Weighted clusters for the spin-1/2 Heisenberg model in a field on a bond-depleted body-centred cubic lattice, J = (1, 1, 1, 1), h = 2

Spins 1/2 sit on an infinite body-centred cubic lattice with 1/3 of its bonds removed. Its 3D cell has three sites (A, B1, B2), and A(1,0,0) is A shifted by (1,0,0) cells. Each cell's eight bonds form four symmetry classes:
class 1, J₁ = 1: B1–B2 (making dimers)
class 2, J₂ = 1: A–A(1,0,0) (making chains)
class 3, J₃ = 1: B1–B2(0,0,1), B1–B2(0,1,1) (making chains)
class 4, J₄ = 1: A–B1(−1,0,0), A–B1(−1,−1,0), A–B2, A–B2(0,−1,0) (making one-dimensional strands)
H = Σ J Sᵢ·Sⱼ − h Σ Sᶻᵢ counts each bond once, with h = 2 and ħ = 1. Bound the ground-state energy per site, e.

Bounds are rounded outwards (lower ones down, upper ones up), and the levels in the term-by-term sum down. Unless stated otherwise, gaps and percentages come from the printed numbers.

Let c₁, c₂, c₃, c₄ be the means of ⟨S·S⟩ over each class and m(A), m(B) those of ⟨Sᶻ⟩ over each letter's sites. Then e = (1/3)c₁ + (1/3)c₂ + (2/3)c₃ + (4/3)c₄ − (2/3)m(A) − (4/3)m(B). Let each bond take the field (1/3)|J| from an A site and 0.4 |J| from a B site. One bond splits by its total Sᶻ, with levels −0.75, 0.25, −0.15, 0.65 in classes 1 and 3; −0.75, 0.25, −1/12, 7/12 in class 2; −0.25 ± √(0.5² + (1/30)²), −7/60, 37/60 in class 4. Term by term, e ≥ −(4/3) × 0.75 − (4/3) × 0.7512 = −2.0016.

Any state bounds e from above. These repeat a unit along the given cell vectors, perhaps with commuting or disjoint gates on top, so that interval arithmetic can evaluate them on the infinite lattice.
optimized unit | repeated by | e ≤
six unentangled spins | (2,0,0) (0,1,0) (0,0,1) | −0.8567
six spins with 16 commuting gates exp(−iθSᶻSᶻ), one a bond, in local axes | (2,0,0) (0,1,0) (0,0,1) | −0.9555
one 16-site and one 8-site cluster | (2,1,1) (2,−1,−1) (0,1,−1) | −0.9153
one 12-site cluster joined by three 4-site gates | (2,0,0) (0,1,1) (0,1,−1) | −0.9499

For Anderson's cluster bound, spread one cell's total couplings, 1 for c₁, 1 for c₂, 2 for c₃, 4 for c₄, −2 for m(A) and −4 for m(B), over the matching terms in a cluster, to make an operator W. Averaged over its symmetry copies, ⟨W⟩ = 3e in the ground state, so e ≥ λ/3 for its lowest eigenvalue λ. The weights can be tuned, and other terms added with weights that cancel over equivalent places, since neither changes that average. These are five of 38 clusters tried with tuned weights, each the best trade-off of bound and simplicity in its size range, except IV, picked as a weaker contrast:
I, a class-4 bond with five of its nine neighbours: A, B1(−1,0,0), A(−1,0,0), B2(−1,0,0), B2(−1,0,1), B1(−1,−1,0), A(0,1,0)
II, B1 with its five neighbours and three further sites: B1, B2, A(1,0,0), A(1,1,0), B2(1,0,0), B2(0,0,1), B2(0,1,1), A, A(0,1,0)
III, a class-4 bond with its nine neighbours and one further site: A, B1(−1,0,0), A(−1,0,0), B2(−1,0,0), B2(−1,0,1), B1(−1,−1,0), B2, A(0,1,0), A(1,0,0), B2(−1,1,1), B2(0,−1,0), A(−1,1,1)
IV, a class-2 bond with eight of its ten neighbours and two further sites: A, A(1,0,0), B1(−1,0,0), B2(1,0,0), B1(−1,−1,0), B2(1,−1,0), B2(−1,0,1), B1(1,−1,−1), B1, B2, B1(0,−1,0), B2(0,−1,0)
V, a class-1 bond with its eight neighbours and four further sites: B1, B2, A, A(1,0,0), A(0,1,0), A(1,1,0), B1(0,0,−1), B2(0,0,1), B1(0,−1,−1), B2(0,1,1), B1(0,1,0), B1(0,−1,0), B2(0,1,0), B2(0,−1,0)

The table has certified lower bounds on e, with the number of free weights in brackets. The gap is from a row's best bound to the best trial state's energy, relative to that energy's magnitude, 0.9555.
cluster | sites | bonds by class | equal weights | tuned weights | added pair terms | added three-site terms | gap | seconds
I | 7 | 1+1+2+4 | −1.2292 | −1.1441 (9) | −1.1332 (23) | −1.1225 (60) | 17% | 1
II | 9 | 1+2+2+6 | −1.2558 | −1.0903 (6) | −1.0865 (14) | −1.0820 (40) | 13% | 2
III | 12 | 1+2+3+9 | −1.2461 | −1.0462 (21) | −1.0228 (87) | not run | 7.0% | 27
IV | 12 | 2+1+4+8 | −1.1533 | −1.1437 (3) | −1.1275 (7) | −1.1230 (16) | 18% | 5
V | 14 | 3+2+8+8 | −1.1692 | −1.0661 (5) | −1.0555 (17) | not run | 10% | 18
On III, tuned weights close 69% of the gap from −1.2461 and added pair terms 8.1%. The 9 sites of II beat the 12 of IV by 0.041.

Number the sites of V from 1 to 14. Each row's terms share its weight evenly.
for | terms | equal weight | mean in a ground state of that W | tuned weight
c₁ | 1–2 | 1/3 | −0.328 | 1
c₁ | 11–13, 12–14 | 2/3 | −0.413 | 0
c₂ | 3–4, 5–6 | 1 | −0.318 | 1
c₃ | 1–8, 1–10, 2–7, 2–9 | 1 | −0.201 | 1.9
c₃ | 7–13, 8–12, 9–14, 10–11 | 1 | −0.204 | 0.1
c₄ | 1–4, 1–6, 2–3, 2–5 | 2 | −0.351 | 3.2
c₄ | 3–14, 4–12, 5–13, 6–11 | 2 | −0.429 | 0.8
m(A) | 3, 4, 5, 6 | −2 | 0.101 | −2
m(B) | 1, 2 | −0.8 | −0.030 | −3
m(B) | 7, 8, 9, 10 | −1.6 | 0.397 | −0.7
m(B) | 11, 12, 13, 14 | −1.6 | 0.017 | −0.3
Equal weights let m(B) be −0.030 on site 1 but 0.397 on the equivalent site 7. Tuning gives these two terms the weights −1.5 and −0.18, and both means become 0.166 in a mixture of the tuned W's lowest states. For total Sᶻ = 0, 1, 2, 3, 4, W's lowest levels are −3.1125, −3.1766, −3.1987, −3.1799, −3.1054, and no other sector goes below the least of them. With these rounded weights, interval Cholesky factorization proves W ≥ −3.1988, so e ≥ −1.0663. The table's −1.0661 comes from a separate certificate, with the weights tuned to seven decimals.

That optimum still tells apart operators that the lattice makes equivalent. Added terms equalize the sets (a), (b) and (c) in turn, each the best of up to four tried, using three of the twelve further free weights.
set | added terms | mean just before its turn | weight
(a) | SˣSˣ + SʸSʸ on 1–11, 1–12, 2–13, 2–14 | 0.180 | −0.4
(a) | SˣSˣ + SʸSʸ on 7–9, 8–10 | 0.243 | 0.4
(b) | Sᶻ₁Sᶻ₂ | −0.024 | −0.5
(b) | Sᶻ₁₁Sᶻ₁₃, Sᶻ₁₂Sᶻ₁₄ | 0.001 | 0.5
(c) | Sᶻ₁Sᶻ₈, Sᶻ₁Sᶻ₁₀, Sᶻ₂Sᶻ₇, Sᶻ₂Sᶻ₉ | −0.023 | −0.5
(c) | Sᶻ₇Sᶻ₁₃, Sᶻ₉Sᶻ₁₄, Sᶻ₁₀Sᶻ₁₁, Sᶻ₈Sᶻ₁₂ | −0.016 | 0.5
The eleven earlier weights are now 1.2, −0.2, 1, 2.2, −0.2, 3.2, 0.8, −2, −3, −0.6, −0.4. With this rounding, W ≥ −3.1697, so e ≥ −1.0566, a gain of 0.0097. With unrounded weights, the three steps bring 45.3%, 47.3% and 7.4% of the gain. The table's −1.0555 comes from a separate certificate, with all 17 free weights tuned to seven decimals.

The best lower bound is the table's entry for III with added pair terms, whose certificate isn't printed. So −1.0228 ≤ e ≤ −0.9555, which is 0.0988 to 0.1661 below the unentangled state's −0.8567. Diagonalizing 15 sites with periods (2,1,0) (2,−1,−1) (1,0,1) gives an uncertified −0.8253, which the upper bound rules out for the infinite lattice.
uncertified mean | optimum of cluster III | best trial state | difference × coefficient in e
c₁ | −0.2757 | −0.2292 | 0.0155
c₂ | −0.2881 | −0.2576 | 0.0102
c₃ | −0.2703 | −0.2292 | 0.0274
c₄ | −0.2732 | −0.2453 | 0.0372
m(A) | 0.1151 | 0.1213 | −0.0041
m(B) | 0.1602 | 0.1744 | −0.0189
The last column adds up to 0.0673, which is cluster III's gap.

Retuning cluster III, without added terms, at other values of h gives these bounds, beside some of its uncertified means:
h | e ≥ | m(A) | m(B)
0.5 | −0.9170 | 0.03 | 0.03
1 | −0.9416 | 0.06 | 0.07
1.5 | −0.9840 | 0.08 | 0.11
2.5 | −1.1290 | 0.14 | 0.20
3 | −1.2310 | 0.19 | 0.25
4 | −1.5015 | 0.27 | 0.35
Used as a trial state at another h, the original ground state has energy e + (−(1/3)m(A) − (2/3)m(B))(h − 2), which can't be below that row's bound. Since e ≤ −0.9555, h = 4 gives (1/3)m(A) + (2/3)m(B) ≤ (−1.5015 + 0.9555)/(−2) ≤ 0.273 and h = 0.5 gives (1/3)m(A) + (2/3)m(B) ≥ (−0.9170 + 0.9555)/1.5 ≥ 0.025.